Inner projections for two particles in a one-dimensional trap, with Lorentzian repulsion

Two particles in ℝ have H = ½(p₁² + p₂² + r₁² + r₂²) + V in oscillator units, with V = 2/(0.25 + r²) at distance r. E is the lowest level with even relative parity (as for bosons) and an unexcited centre of mass.

Bounds are rounded outwards (lower ones down, upper ones up). Gaps come from the printed numbers.

Write the state as f(r) times the free exp(−r²/4). On f, H = 1 + K + V, and means ⟨…⟩ have the weight exp(−r²/2). Here Krᵏ = k rᵏ − k(k − 1) rᵏ⁻², so Kr² = −2 + 2r² and Kr³ = −6r + 3r³. Its levels are 0, 2, 4, … ⟨Krᵏ⟩ = 0 and ⟨r⟩ = μ = √(2/π) ≈ 0.7978846 give ⟨r²⟩ = 1, ⟨r³⟩ = 2μ, ⟨r⁴⟩ = 3, ⟨r⁵⟩ = 8μ, ⟨r⁶⟩ = 15, ⟨r⁷⟩ = 48μ and ⟨r⁸⟩ = 105.

Schwarz's inequality gives V ≥ |g⟩⟨g|/⟨g²/V⟩ for any g. Choosing g = (K − ε)f makes this weaker repulsion solvable: it lifts as many of K's levels above ε as the quadratic form G = ⟨fg⟩ + ⟨g²/V⟩ has negative directions. Try f = 1, with Kf = 0 and 1/V = (0.25 + r²)/2:
⟨(0.25 + r²)f²⟩ = ⟨1/4 + r²⟩ = 1/4 + 1 = 5/4.
So G = (5/8)ε² − ε, negative from 0 to 1.600. Hence E − 1 ≥ 1.600.

At ε = 1.806, one level must be lifted:
f = 1 + 2.5r² − 0.13r³
g = −6.806 + 0.78r + 0.485r² − 0.15522r³
⟨fg⟩ ≈ ⟨−6.806 + 0.78r − 16.53r² + 2.67956r³ + 1.1111r⁴ − 0.4511r⁵ + 0.0201786r⁶⟩ ≈ −17.6811
⟨g²/V⟩ ≈ ⟨5.7902 − 1.32717r + 22.4116r² − 4.95r³ − 2.99757r⁴ + 1.41591r⁵ − 0.000447444r⁶ − 0.0752817r⁷ + 0.0120466r⁸⟩ ≈ 17.6640.
G ≈ −0.0171 < 0, so E − 1 ≥ 1.806. Bazley's projection on 1, 2, 4, 8 and 16 of K's eigenfunctions gives 1.600, 1.792, 1.8057, 1.80813 and 1.808596.

Building f from the first n of 1, r², r³, …, with Rayleigh–Ritz in the same, encloses E − 1. Gaps are relative to V's shift of this level, about 1.81.
n | lower | upper | gap | time
2 | 1.792 | 1.813 | 1.2% | 10 ms
3 | 1.8068 | 1.8090 | 0.12% | 10 ms
4 | 1.80844 | 1.80869 | 0.014% | 10 ms
6 | 1.808654 | 1.808671 | 0.00094% | 20 ms
8 | 1.808658 | 1.808670 | 0.00066% | 30 ms
12 | 1.80866906 | 1.80866936 | 1.7×10⁻⁵% | 70 ms
16 | 1.808669336 | 1.808669353 | 9.4×10⁻⁷% | 0.13 s
So 2.808669336 ≤ E ≤ 2.808669353.